Sum-rule bounds on the polarizability of PF₂⁺

PF₂⁺ lies in the yz plane, with z pointing from P along the bisector of its two equal bonds. It has P–F = 1.54 Å and ∠FPF = 102°. Ĥ is the Coulomb Hamiltonian of 8 electrons (24 more are frozen) in 8 orbitals: 2b₁² 1a₂² 5b₂² 8a₁² of Hartree–Fock (RHF) in aug-cc-pVDZ, and the 4 virtual combinations spanning their coupled response to an electric field along z. Its rounded integrals define a finite-basis problem, not the continuum one. Energies are in Eh, with totals counted from E(RHF) = −539.337 Eh. The Fock levels are 2b₁ −1.025 (86% on F), 1a₂ −0.978 (100% on F), 5b₂ −0.970 (100% on F), 8a₁ −0.825 (70% on P), v₁ −0.127, v₂ −0.036, v₃ 0.416 and v₄ 0.480. Percentages are uncertified weights of orbitals on sets of like atoms and, below, of vectors in excitations i → a of the RHF determinant (only the largest are listed).

ψ is the lowest of 468 ¹A₁ states (in C₂v). An excited state n, at ω above it, has strength s = |⟨n|Z|ψ⟩|², where Z sums the electrons' coordinates. Bound α_zz = 2Σs/ω in atomic units, from the sums m_k = Σsωᵏ, which are expectation values in ψ, and a sharp floor under ω. Bounds are rounded outwards. Widths are taken from the printed bounds; other table entries, intermediate steps and diagnostics use unrounded values.

Z takes ψ into 467 excited ¹A₁ states, as 52% 8a₁ → v₂, 18% 2b₁ → v₁ and 15% 5b₂ → v₃. The lowest (95% 8a₁ → v₂) has ω ≥ Δ = 0.527. Both ψ and Δ come from an untimed diagonalization, and are then verified. The sums are m₀ = 3.92930, m₁ = 2.90071, m₂ = 2.42489 and m₃ = 2.28691. Putting every ω at Δ gives Unsöld's α_zz ≤ 2m₀/Δ = 7.8586/0.527 ≈ 15.0. The mean is a₁ = m₁/m₀ = 0.73822, so by convexity α_zz ≥ 7.8586/0.73822 ≈ 10.6. With the variance b₁² = m₂/m₀ − a₁² ≈ 0.07215, the worst case is a 2×2 matrix with elements a₁, b₁ and a* that has one level at Δ. That needs a* = 0.527 + 0.07215/(0.73822 − 0.527) ≈ 0.8686, so α_zz ≤ 7.8586/(0.73822 − 0.07215/0.8686) ≈ 12.0. From m₃ the true element is a₂ ≈ 1.014, and 7.8586/(0.73822 − 0.07215/1.014) ≈ 11.780 is a lower bound again. In general the sums through m_2k fix k Lanczos steps, and α_zz = 2m₀/(a₁ − b₁²/(a₂ − b₂²/…)). As the derivatives of 1/ω alternate in sign, this is too low when cut off after a_k (Gauss), and too high when closed by the a* that puts a pole at Δ (Radau):
k | a_k | b_k | a* | α_zz ≥ | ≤ | width/middle
1 | 0.7382 | 0.2686 | 0.8686 | 10.6 | 12.0 | 12%
2 | 1.014 | 0.2522 | 0.9644 | 11.780 | 11.869 | 0.75%
3 | 1.992 | 0.7485 | 1.072 | 11.821 | 11.838 | 0.14%
4 | 2.246 | 1.204 | 1.762 | 11.8278 | 11.8324 | 0.039%
5 | 2.362 | 1.066 | 2.421 | 11.8306 | 11.8319 | 0.011%

The 5 steps take 1 ms. At k = 2, Gauss puts the rounded strengths 2.862 at 0.574 and 1.067 at 1.178, and Radau 2.154 at 0.527, 1.286 at 0.871 and 0.489 at 1.318. The uncertified spectrum's main lines are 1.45 at 0.528 (95% 8a₁ → v₂), 1.30 at 0.613 (91% 2b₁ → v₁) and 0.720 at 1.160 (81% 1a₂ → v₄). Radau's pole at Δ gives 69% of its bound, and the real level 47% of α_zz. The upper side has 42% of the unrounded slack. The oscillator strengths sum to 2m₁ = 5.80, against 8 active electrons.

For comparison, coupled Hartree–Fock with all electrons and all of aug-cc-pVDZ gives α_zz = 15.8 (uncertified). At a frequency ν < 0.527, 2/ω becomes 1/(ω − ν) + 1/(ω + ν). At k = 5, the ν² coefficient of α_zz lies in [32.668, 32.736], and α_zz(ν) in:
ν | k = 1 | k = 2 | k = 5
0.16 | [11.1, 13.0] | [12.65, 12.82] | [12.7395, 12.7433]
0.32 | [13.1, 17.7] | [16.41, 17.16] | [16.769, 16.814]
0.47 | [17.9, 48.5] | [32.3, 45.0] | [36.8, 39.7]